Foreseeing from small pieces where a 2-RDM bound needs help: 8 electrons in 8 orbitals of methyl vinyl ether with its C4–H9 and C4–H10 bonds stretched to 1.20 Å

Methyl vinyl ether (C₃H₆O, SMILES COC=C, with its heavy atoms numbered from the left), with its C4–H9 and C4–H10 bonds stretched from 1.07 to 1.20 Å. Bond lengths in Å: O–C3 1.36; C3–C4 1.32. We keep 8 electrons in 8 localized RHF/6-31G* orbitals, and freeze the other 24. Filled in the mean field: 1 = σ(O–C3), 2 = σ(C4–H10), 3 = π(C3–C4), 4 = σ(C4–H9). Empty: 5 = σ*(C4–H10), 6 = σ*(C4–H9), 7 = π*(C3–C4), 8 = σ*(O–C3).

H = Σ h_pq E_pq + ½ Σ (pq|rs)(E_pq E_rs − δ_qr E_ps), where E_pq = a_p†a_q + b_p†b_q, and a and b annihilate up and down electrons. Our bounds are for this finite model, defined by these rounded integrals, with h_pq = h_qp, (pq|rs) = (qp|rs) = (rs|pq) and all others zero. Repulsion integrals under 15 were replaced by their mean field. All energies are in millihartree.
h11 = −3469, h22 = −3223, h33 = −2987, h44 = −3175, h55 = −2488, h66 = −2462, h77 = −2760, h88 = −2372, h12 = −29, h14 = 46, h15 = 18, h16 = −28, h18 = 134, h24 = −128, h25 = −401, h26 = −29, h28 = −29, h37 = 153, h45 = −62, h46 = −422, h48 = −19, h56 = 11, h58 = 86, h68 = −56
(11|11) = 853, (11|22) = 238, (11|33) = 351, (11|44) = 211, (11|55) = 236, (11|66) = 216, (11|77) = 407, (11|88) = 724, (22|22) = 654, (22|33) = 369, (22|44) = 376, (22|55) = 617, (22|66) = 389, (22|77) = 369, (22|88) = 255, (33|33) = 464, (33|44) = 370, (33|55) = 371, (33|66) = 373, (33|77) = 463, (33|88) = 386, (44|44) = 653, (44|55) = 387, (44|66) = 617, (44|77) = 369, (44|88) = 239, (55|55) = 631, (55|66) = 401, (55|77) = 372, (55|88) = 255, (66|66) = 632, (66|77) = 372, (66|88) = 243, (77|77) = 494, (77|88) = 442, (88|88) = 693
(18|18) = 179, (23|23) = 18, (25|25) = 158, (26|26) = 19, (27|27) = 21, (34|34) = 18, (37|37) = 132, (45|45) = 19, (46|46) = 159, (47|47) = 21, (56|56) = 21, (57|57) = 16, (67|67) = 16, (78|78) = 26
(11|15) = −18, (11|16) = 28, (11|18) = 96, (11|25) = 25, (11|26) = −16, (11|37) = 105, (11|46) = 35, (11|48) = 27, (11|56) = −16, (22|18) = −22, (22|24) = 17, (22|28) = 29, (22|37) = −101, (22|45) = 31, (22|46) = 94, (22|68) = −15, (33|18) = −62, (33|25) = 81, (33|46) = 81, (33|56) = −21, (44|18) = −30, (44|24) = 17, (44|25) = 94, (44|26) = 31, (44|37) = −99, (44|48) = −35, (55|18) = −24, (55|28) = 25, (55|37) = −100, (55|45) = 24, (55|46) = 102, (55|68) = −16, (66|18) = −30, (66|25) = 102, (66|26) = 24, (66|37) = −100, (66|48) = −32, (77|18) = −64, (77|25) = 85, (77|37) = 18, (77|46) = 86, (77|56) = −17, (88|16) = 21, (88|18) = 29, (88|25) = 35, (88|26) = −16, (88|28) = −15, (88|37) = 113, (88|46) = 42, (88|48) = 25, (88|56) = −19
(17|78) = −15, (18|37) = −30, (23|27) = −19, (23|57) = −15, (25|37) = −37, (25|46) = 42, (26|56) = 16, (27|57) = 16, (34|47) = −18, (34|67) = −15, (37|46) = −37, (37|48) = 17, (38|78) = 18, (45|56) = 16, (46|68) = −15, (47|67) = 17

We want to raise a lower bound on the energy E of the lowest singlet. In a large molecule, trying every condition would be too slow. Can small pieces of it, as in the method of increments, tell us which to add? The variational 2-RDM (two-electron reduced density matrix) lower bound, or bootstrap, is a semidefinite program. Its unknowns are the one- and two-body moments (expectation values), and it minimizes ⟨H⟩ under conditions that the true state meets. The moments that it finds, the minimizer, need not be those of any state. They can be taken real, and averaged over spin rotations and the changes of orbitals' signs that leave H unchanged. We start with the sum rules ⟨N⟩ = 8, ⟨E_pq N⟩ = 8⟨E_pq⟩ and ⟨S²⟩ = 0, and with ⟨O†O⟩ ≥ 0 for every O that removes two electrons (the P condition), adds two (Q) or moves one (G). At each step we try several further conditions, and keep the cheapest that gains at least three quarters as much as the best.

For orbital 1, say, n1 = E11, m1 = 2 − n1, S1 is its spin, and z1, s1 and d1 project on zero, single and double occupation. A configuration lists the number of electrons in each orbital. The upper bound comes from a trial state, here the lowest singlet eigenvector, at −15577.247. Its main configurations, with their weights rounded down, are 22220000 93.8%, 22020020 2.8%, 22200200 1.0%, 20222000 1.0%, 02220002 0.53%, 21121010 0.15%. Numbers are computed in floating point unless they are called proved. Proved bounds are rounded outwards. Unproved energies and gains can be off by 1 in their last digit, as we round them so that they add up. Working uses the printed numbers, an expectation value given without working uses the unrounded moments, and a 0 may be a small number rounded.

We group each empty orbital with the filled one with which it has the largest exchange integral (pq|pq), which gives {1,8}, {2,5}, {3,7} and {4,6}. A piece is a few of these groups, with the other orbitals frozen at their mean-field occupations. P, Q and G are exact for two electrons or two holes, so the error starts with pairs of groups. We compare them with the lowest singlet of each such piece that has two to four empty orbitals.
piece | filled orbitals | largest integral that excites both | gap
{1,2,5,8} | σ(O–C3) and σ(C4–H10) | none | 0.005
{1,3,7,8} | σ(O–C3) and π(C3–C4) | (18|37) = −30 | 0.400
{1,4,6,8} | σ(O–C3) and σ(C4–H9) | none | 0.012
{2,3,5,7} | σ(C4–H10) and π(C3–C4) | (25|37) = −37 | 1.165
{2,4,5,6} | σ(C4–H10) and σ(C4–H9) | (25|46) = 42 | 0.764
{3,4,6,7} | π(C3–C4) and σ(C4–H9) | (37|46) = −37 | 1.184
If these errors simply added, the whole bound's would be 3.530.

Step 1. P, Q and G give −15582.662, which leaves a gap of 5.415. We show a few of the moments, rounded, in units of 10⁻⁴. We mostly pick ones that differ a lot from the trial state's, or that a test below depends on.
moment | meaning | trial state | minimizer
m1m3 | holes in σ(O–C3) times holes in π(C3–C4) | 15 | 241
m1m4 | holes in σ(O–C3) times holes in σ(C4–H9) | 3 | 150
m1n7 | holes in σ(O–C3) times electrons in π*(C3–C4) | 15 | 245
m1n8 | holes in σ(O–C3) times electrons in σ*(O–C3) | 236 | 264
m3n6 | holes in π(C3–C4) times electrons in σ*(C4–H9) | 34 | 251
E81² | a pair from σ(O–C3) to σ*(O–C3) | −1506 | −1586
E73E84 | electrons from π(C3–C4) to π*(C3–C4) and from σ(C4–H9) to σ*(O–C3) | −298 | −1099
Against the trial state, the minimizer changes the terms of H that move no electrons by +7.62. Among the others, it saves most on moving two electrons from π(C3–C4) and σ(C4–H9) to π*(C3–C4) and σ*(O–C3) (−2.73), then a pair from σ(O–C3) to σ*(O–C3) (−1.42), then a pair from σ(C4–H9) to σ*(C4–H9) (−1.13).
With K = n5 + n6 + n7 + n8 electrons excited, ⟨K(K − 1)⟩/⟨K⟩ would be 1 for double excitations alone. It is 1.09 in the trial state and 2.21 in the minimizer, whose excitations come in larger bunches.

To find the numbered tests, we scan thousands of simple inequalities at the minimizer, and pick a few that it breaks, favouring short ones with a large estimated gain.

Erdahl's T2 condition is ⟨O†O + OO†⟩ ≥ 0 for any sum O of products of a creator followed by two annihilators. The three-body terms cancel.
(1) This tests the amplitude for moving two electrons from π(C3–C4) and σ(C4–H9) to π*(C3–C4) and σ*(O–C3) with the T2 operators u = E48a1 and v = E73a1, writing (u,v) for ⟨u†v + vu†⟩.
(u,u) = ⟨m1 − ½ m1m4 − ½ m1n8 + ½ m4n8 − 2 S4·S8⟩ = 137 − ½(150) − ½(264) + ½(153) − 2(−3) = 12.5
(v,v) = ⟨2 − m1 − m3 − n7 + ½ m1m3 + ½ m1n7 + ½ m3n7 − 2 S3·S7⟩ = 20000 − 137 − 705 − 707 + ½(241) + ½(245) + ½(1355) − 2(−40) = 19451.5
(u,v) = ⟨E73E84⟩ = −1099
For O = 20u + v, (O,O) = 400(12.5) + 19451.5 + 40(−1099) = −19508.5, which is impossible. The trial state gives 11211.

(2) An odd number of electrons in σ(O–C3), π*(C3–C4) and σ*(O–C3) leaves a net spin. With Y = m1 − n7 − n8 + 1 and T = S1 − S7 + S8, Y + 2Tz is odd, so its square is at least 1, and averaging over rotations gives 3Y² + 4T² ≥ 3.
⟨Y²⟩ = ⟨1 + 3 m1 − n7 − n8 + 2 z1 + 2 d7 + 2 d8 − 2 m1n7 − 2 m1n8 + 2 n7n8⟩ = 10000 + 3(137) − 707 − 142 + 2(64) + 2(330) + 2(65) − 2(245) − 2(264) + 2(171) = 9804
⟨T²⟩ = ⟨¾ s1 + ¾ s7 + ¾ s8 − 2 S1·S7 + 2 S1·S8 − 2 S7·S8⟩ = ¾(8) + ¾(48) + ¾(11) − 2(−4) + 2(−5) − 2(7) ≈ 34
⟨3Y² + 4T² − 3⟩ = 3(9804) + 4(34) − 30000 = −452, which is impossible. The trial state gives 20.1.

T1 is like T2, but for products of three annihilators. Braces limit O to some orbitals. Doublet or quartet limits O to that spin. We can ask that a few orbitals have a positive reduced density matrix, with only the electron numbers and spins that the other orbitals can complete. Its higher moments are new unknowns, shared with any other condition on those orbitals.
A condition's cost is its number of Lagrange multipliers: one for an equation or inequality, and r(r + 1)/2 for each spin block with r rows, which makes 6304 for P, Q and G. Its gain is the rise in the bound when we add it and solve again. Its gain in its piece is defined in the same way, for the piece made of its own orbitals, with the conditions kept so far that lie there.
condition | cost | gain in its piece | gain
T1 on {1,2,5,8} | 220 | 0.001 | 0.031
T1 on {2,4,5,6} | 220 | 0.725 | 0.773
quartet T2 on {1,3,7,8} | 300 | 0.382 | 0.405
density matrix of {1,4,6,8} | 945 | 0.012 | 0.982
density matrix of {2,3,5,7} | 945 | 1.165 | 0.923
density matrix of {3,4,6,7} | 945 | 1.184 | 0.950
We keep T1 on {2,4,5,6}, and the gap falls to 4.642.

Step 2.
moment | meaning | trial state | minimizer
m1m3 | holes in σ(O–C3) times holes in π(C3–C4) | 15 | 240
m1n7 | holes in σ(O–C3) times electrons in π*(C3–C4) | 15 | 242
m1n8 | holes in σ(O–C3) times electrons in σ*(O–C3) | 236 | 264
E73² | a pair from π(C3–C4) to π*(C3–C4) | −3389 | −3458
E73E84 | electrons from π(C3–C4) to π*(C3–C4) and from σ(C4–H9) to σ*(O–C3) | −298 | −1083
⟨K(K − 1)⟩/⟨K⟩ is 2.15, against 1.09 in the trial state.

The negative eigenvalues of the whole T1 matrix, over spin orbitals, add up to −2156 in those units, with most weight on products of the orbitals 178 (11%), 346 (9%), 235 (5%) and 177 (5%). Those of T2 add up to −10479, led by 3†17 (4%), 7†37 (3%), 7†46 (3%) and 3†18 (3%).

(3) This tests the amplitude for moving a pair from π(C3–C4) to π*(C3–C4) with the T2 operators u = E13a3 and v = E17a7.
(u,u) = ⟨½ m1 + z3 − ½ m1m3⟩ = ½(137) + 321 − ½(240) = 269.5
(v,v) = ⟨1 − ½ m1 − n7 + d7 + ½ m1n7⟩ = 10000 − ½(137) − 704 + 328 + ½(242) = 9676.5
(u,v) = ⟨½ E73²⟩ = ½(−3458) = −1729
For O = 11u + 2v, (O,O) = 121(269.5) + 4(9676.5) + 44(−1729) = −4760.5, which is impossible. The trial state gives 6385.

(4) An odd number of electrons in σ(O–C3), π*(C3–C4) and σ*(O–C3) leaves a net spin. With Y = m1 − n7 − n8 + 1 and T = S1 + S7 − S8, Y + 2Tz is odd, so 3Y² + 4T² ≥ 3.
⟨Y²⟩ = ⟨1 + 3 m1 − n7 − n8 + 2 z1 + 2 d7 + 2 d8 − 2 m1n7 − 2 m1n8 + 2 n7n8⟩ = 10000 + 3(137) − 704 − 142 + 2(64) + 2(328) + 2(66) − 2(242) − 2(264) + 2(168) = 9805
⟨T²⟩ = ⟨¾ s1 + ¾ s7 + ¾ s8 + 2 S1·S7 − 2 S1·S8 − 2 S7·S8⟩ = ¾(8) + ¾(49) + ¾(11) + 2(−3) − 2(−5) − 2(7) = 41
⟨3Y² + 4T² − 3⟩ = 3(9805) + 4(41) − 30000 = −421, which is impossible. The trial state gives 102.

T2′ extends T2 by letting each of its two squares add its own single annihilators, on any of the same orbitals, to O.
condition | cost | gain in its piece | gain
T1 on {1,3,7,8} | 220 | 0.382 | 0.398
quartet T2 on {1,4,6,8} | 300 | 0.009 | 0.483
quartet T2 on {2,4,5,6} | 300 | 0.000 | 0.029
density matrix of {1,2,5,8} | 945 | 0.005 | 0.120
density matrix of {1,4,6,8} | 945 | 0.012 | 0.940
density matrix of {2,3,5,7} | 945 | 1.165 | 0.691
T1 on {1,2,4,5,6,8} | 2695 | 0.234 | 0.864
T2′ on {3,4,6,7} | 2928 | 1.181 | 0.609
We keep the density matrix of {1,4,6,8}, and the gap falls to 3.702.

Step 3.
moment | meaning | trial state | minimizer
m1m3 | holes in σ(O–C3) times holes in π(C3–C4) | 15 | 242
m1n7 | holes in σ(O–C3) times electrons in π*(C3–C4) | 15 | 234
m3n7 | holes in π(C3–C4) times electrons in π*(C3–C4) | 1232 | 1355
E73² | a pair from π(C3–C4) to π*(C3–C4) | −3389 | −3486
E43E76 | electrons from π(C3–C4) to σ(C4–H9) and from σ*(C4–H9) to π*(C3–C4) | 154 | 302
⟨K(K − 1)⟩/⟨K⟩ is 1.89, against 1.09 in the trial state.

(5) This tests the amplitude for moving two electrons from π(C3–C4) and σ*(C4–H9) to σ(C4–H9) and π*(C3–C4) with the T2 operators u = E43a7, v = E67a7 and w = E63a3.
(u,u) = ⟨m3 − ½ m3m4 − ½ m3n7 + ½ m4n7 − 2 S3·S4⟩ = 5
(v,v) = ⟨½ n6 + d7 − ½ n6n7⟩ = 355
(w,w) = ⟨1 − m3 − ½ n6 + z3 + ½ m3n6⟩ = 9610
(u,v) = ⟨½ E43E76⟩ = 151
(u,w) = ⟨−½ E63E74 − ½ E73E64⟩ = −517
(v,w) = ⟨½ E73²⟩ = −1743
For O = 12u − 9v − w, (O,O) = 144(5) + 81(355) + 9610 − 216(151) − 24(−517) + 18(−1743) = −12497, which is impossible. The trial state gives 5909.

From here on, if no candidate gains much, we also try T2′ on one or two pieces of three groups, which we pick by an estimate on the whole molecule.
condition | cost | gain in its piece | gain
quartet T2 on {1,3,7,8} | 300 | 0.382 | 0.439
quartet T2 on {1,4,6,8} | 300 | 0.000 | 0.000
quartet T2 on {2,3,5,7} | 300 | 1.101 | 0.561
density matrix of {1,2,5,8} | 945 | 0.005 | 0.122
T1 on {1,2,4,5,6,8} | 2695 | 0.143 | 0.329
T2′ on {2,4,5,6} | 2928 | 0.038 | 0.125
T2′ on {3,4,6,7} | 2928 | 1.181 | 0.701
quartet T2 on {1,3,4,6,7,8} | 4095 | 1.411 | 1.158
quartet T2 on {2,3,4,5,6,7} | 4095 | 1.583 | 1.719
The last addition has cut the gain of quartet T2 on {1,4,6,8} from 0.483 to 0.000. We keep quartet T2 on {2,3,4,5,6,7}, and the gap falls to 1.983.

Step 4.
moment | meaning | trial state | minimizer
m1m3 | holes in σ(O–C3) times holes in π(C3–C4) | 15 | 235
m3n8 | holes in π(C3–C4) times electrons in σ*(O–C3) | 17 | 236
n7n8 | electrons in π*(C3–C4) times electrons in σ*(O–C3) | 17 | 223
E73² | a pair from π(C3–C4) to π*(C3–C4) | −3389 | −3408
E81² | a pair from σ(O–C3) to σ*(O–C3) | −1506 | −1559
Against the trial state, the minimizer changes the terms of H that move no electrons by +3.94. Among the others, it saves most on moving a pair from σ(O–C3) to σ*(O–C3) (−0.95), then two electrons from π(C3–C4) and σ(C4–H9) to π*(C3–C4) and σ*(O–C3) (−0.64), then a pair from σ(C4–H10) to σ*(C4–H10) (−0.51).
⟨K(K − 1)⟩/⟨K⟩ is 1.58, against 1.09 in the trial state.

The negative eigenvalues of T1 add up to −785, led by 177 (11%), 338 (11%), 378 (6%) and 138 (6%). Those of T2 add up to −3570, led by 3†17 (10%), 7†38 (9%), 7†37 (3%) and 3†37 (3%).

(6) This tests the amplitude for moving a pair from π(C3–C4) to π*(C3–C4) with the T2 operators u = E87a7 and v = E83a3.
(u,u) = ⟨½ n8 + d7 − ½ n7n8⟩ = ½(140) + 306 − ½(223) = 264.5
(v,v) = ⟨1 − m3 − ½ n8 + z3 + ½ m3n8⟩ = 10000 − 657 − ½(140) + 304 + ½(236) = 9695
(u,v) = ⟨½ E73²⟩ = ½(−3408) = −1704
For O = 6u + v, (O,O) = 36(264.5) + 9695 + 12(−1704) = −1231, which is impossible. The trial state gives 2024.

condition | cost | gain in its piece | gain
T1 on {1,4,6,8} | 220 | 0.000 | 0.000
T1 on {2,3,5,7} | 220 | 1.101 | 0.000
density matrix of {1,2,5,8} | 945 | 0.005 | 0.175
density matrix of {1,3,7,8} | 945 | 0.400 | 0.373
density matrix of {3,4,6,7} | 945 | 1.184 | 0.050
T1 on {2,3,4,5,6,7} | 2695 | 0.194 | 0.202
T2′ on {2,4,5,6} | 2928 | 0.038 | 0.065
quartet T2 on {1,2,4,5,6,8} | 4095 | 0.136 | 0.305
quartet T2 on {1,3,4,6,7,8} | 4095 | 1.411 | 0.260
T2′ on {1,3,4,6,7,8} | 30201 | 1.754 | 0.554
The last addition has raised the gain of the density matrix of {1,2,5,8} from 0.122 to 0.175. We keep T2′ on {1,3,4,6,7,8}, and the gap falls to 1.429.

Step 5.
moment | meaning | trial state | minimizer
m1n7 | holes in σ(O–C3) times electrons in π*(C3–C4) | 15 | 42
m3n8 | holes in π(C3–C4) times electrons in σ*(O–C3) | 17 | 45
n5n8 | electrons in σ*(C4–H10) times electrons in σ*(O–C3) | 4 | 29
E52² | a pair from σ(C4–H10) to σ*(C4–H10) | −2045 | −2078
E72E53 | electrons from σ(C4–H10) to π*(C3–C4) and from π(C3–C4) to σ*(C4–H10) | −266 | −188

condition | cost | gain in its piece | gain
density matrix of {1,3,7,8} | 945 | 0.400 | 0.036
density matrix of {2,3,5,7} | 945 | 1.165 | 0.031
density matrix of {2,4,5,6} | 945 | 0.039 | 0.159
T1 on {1,2,3,5,7,8} | 2695 | 1.437 | 0.126
T1 on {1,3,4,6,7,8} | 2695 | 0.000 | 0.012
T1 on {2,3,4,5,6,7} | 2695 | 0.194 | 0.198
T2′ on {1,2,5,8} | 2928 | 0.005 | 0.134
T2′ on {1,3,7,8} | 2928 | 0.398 | 0.000
T2′ on {3,4,6,7} | 2928 | 1.181 | 0.000
T2′ on {1,2,4,5,6,8} | 30201 | 0.218 | 0.437
We keep T2′ on {1,2,4,5,6,8}, and the gap falls to 0.992.

At two of the five steps, a condition with the largest gain in its piece also gained most in the whole. These five additions cost 65662. Leaving out each addition in turn would lose 0.000, 0.002, 0.766, 0.388 and 0.437. So T1 on {2,4,5,6} could now be dropped. For comparison, P, Q and G would leave 1.205 with all of T1 at a cost of 15792, or 0.107 with all of T2′ at a cost of 164856.

For the conditions that we kept, the Lagrange multipliers write H as a constant plus terms with nonnegative expectation values (a sum-of-squares certificate, too long to print). Rounding them and the trial state, checking in exact arithmetic and rounding the result outwards proves −15578.239 ≤ E ≤ −15577.246.
Evaluating the certificate in the trial state shows where the remaining gap is, rounded so as to add up: 0.026 in P, 0.036 in Q, 0.515 in G, 0.005 in the density matrix of {1,4,6,8}, 0.111 in quartet T2 on {2,3,4,5,6,7}, 0.160 in T2′ on {1,3,4,6,7,8} and 0.139 in T2′ on {1,2,4,5,6,8}. The other condition has under 0.001.